Certifying the spin gap of a C₁₂H₁₂ non-Kekulé diradical with one pentagon in the Hubbard model

The molecule is C₁₂H₁₂, with the SMILES [CH2]C([CH2])=C1C=CC(=C)C1=CC=C. Its 12 carbons, numbered in that order, have one π orbital each, and the 12 bonds are 1–2–3, 4–5–6–7–8, 9–10–11–12, 2–4, 4–9 and 7–9. The Hamiltonian is H = −t Σ hᵢⱼ + U Σ nᵢ↑nᵢ↓, where hᵢⱼ = Σσ (c†ᵢσ cⱼσ + h.c.) hops along a bond. Here t = 1 and U = 4, so energies are in units of t.

For 12 π electrons in this finite lattice model, E(S) is the lowest energy with total spin S. Which spin lies lowest, and by how much?

Bounds are rounded outwards (lower ones down, upper ones up). Gaps and ratios come from the rounded numbers.

The Hückel levels are −2.3698, −1.6676, −1.4839, −0.8808, −0.7275, 0 (twice), 0.4176, 1.1395, 1.4721, 1.8930 and 2.2074, so 12 free electrons leave an open shell, with two in the two orbitals at 0. That level is spanned by |1⟩ − |3⟩ and |1⟩ − |4⟩ + |6⟩ − |8⟩ + |10⟩ − |12⟩. The odd ring on atoms 4, 5, 6, 7 and 9 puts the graph outside Lieb's theorem. The table has the first four of the seven possible spins.

S | multiplets | free electrons | E(S) ≤ (Lanczos vector)
0 | 226,512 | −14.26 | −6.409
1 | 382,239 | −14.26 | −6.545
2 | 196,625 | −13.11 | −6.013
3 | 44,044 | −11.09 | −5.074

The trial states suggest Δ = E(0) − E(1) ≈ 0.136, but a positive lower bound on Δ needs a lower bound on E(0) above −6.545. We minimize ⟨H⟩ over moments for which ⟨A†B⟩ is a positive semidefinite matrix, and verify the dual solution in interval arithmetic. The sector enters as ⟨A†Z⟩ = 0 for Z = Σnᵢ − 12 and the total Sᶻ − S and S⁺, which annihilate a multiplet's top state. Moments are averaged over the symmetry (1↔3). Rung 0 draws A and B from 1, cᵢσ, nᵢ, nᵢ↑nᵢ↓, cᵢ↑cᵢ↓ and the spins Sᵢ, and each later rung adds a family, all together with adjoints, spin-rotated images and i ↔ j.

rung | added | moments | seconds | E(0) ≥ | E(1) ≥ | Δ ≥ | Δ ≤
0 | – | 413 and 758 | 1.1 | −14.222 | −14.221 | −7.677 | 7.812
1 | nᵢ↓cᵢ↑ on the 12 atoms | 580 and 1092 | 1.7 | −7.815 | −7.560 | −1.270 | 1.151
2 | Sᶻᵢcⱼ↑ + S⁻ᵢcⱼ↓ on the 12 bonds | 1189 and 2353 | 11 | −7.063 | −6.960 | −0.518 | 0.551
3 | c†ⱼ↓cᵢ↑cᵢ↓ on the 12 bonds | 2126 and 4284 | 48 | −7.050 | −6.946 | −0.505 | 0.537

No rung proves Δ > 0: the last leaves 0.641 between the bounds on E(0), which is 4.7 times the expected gap. The differences of each rung's two lower bounds, −0.255, −0.103 and −0.104 from rung 1 on, are only estimates, and rungs 1, 2 and 3 have the sign opposite to the trial states'.

Fixing Sᶻ = 0 alone could never prove this order, since the triplet has such a component too. At rung 1 the bound with no condition on the spin is −7.815, against −7.815 for S = 0.

Some uncertified moments at rung 3, beside the symmetry-averaged trial states', are:

moment | S = 0, optimum | S = 0, trial | S = 1, optimum | S = 1, trial
⟨Sᶻ₁⟩ | 0.000 | 0.000 | 0.287 | 0.354
⟨Sᶻ₂⟩ | 0.000 | 0.000 | −0.085 | −0.148
⟨Sᶻ₄⟩ | 0.000 | 0.000 | 0.117 | 0.218
⟨Sᶻ₅⟩ | 0.000 | 0.000 | −0.019 | −0.115
⟨Sᶻ₆⟩ | 0.000 | 0.000 | 0.112 | 0.182
⟨Sᶻ₇⟩ | 0.000 | 0.000 | −0.011 | −0.036
⟨Sᶻ₈⟩ | 0.000 | 0.000 | 0.128 | 0.082
⟨Sᶻ₉⟩ | 0.000 | 0.000 | 0.005 | −0.085
⟨h₁₂⟩ | 0.974 | 1.028 | 0.958 | 0.966
⟨h₂₄⟩ | 0.783 | 0.439 | 0.785 | 0.721
⟨h₄₅⟩ | 0.930 | 0.968 | 0.915 | 0.836
⟨h₄₉⟩ | 0.852 | 0.918 | 0.825 | 0.790
⟨h₅₆⟩ | 1.059 | 0.964 | 1.063 | 1.125
⟨h₆₇⟩ | 0.856 | 0.766 | 0.845 | 0.702
⟨h₇₈⟩ | 1.112 | 1.202 | 1.083 | 1.230
⟨h₇₉⟩ | 0.695 | 0.535 | 0.725 | 0.583
electrons per orbital at −0.8808 | 1.657 | 1.633 | 1.636 | 1.648
electrons per orbital at −0.7275 | 1.629 | 1.636 | 1.581 | 1.613
electrons per orbital at 0.0000 | 0.976 | 0.998 | 0.980 | 1.003
electrons per orbital at 0.4176 | 0.503 | 0.470 | 0.540 | 0.444

For other values of U the first rungs give these lower bounds on Δ.

U | E(1) ≤ | E(0) ≤ | difference | rung 1 | rung 2
1 | −11.664 | −11.593 | 0.071 | −0.362 | −0.151
2 | −9.529 | −9.414 | 0.115 | −0.756 | −0.317
8 | −3.746 | −3.651 | 0.095 | −1.324 | −0.484
16 | −1.951 | −1.899 | 0.052 | −0.897 | −0.283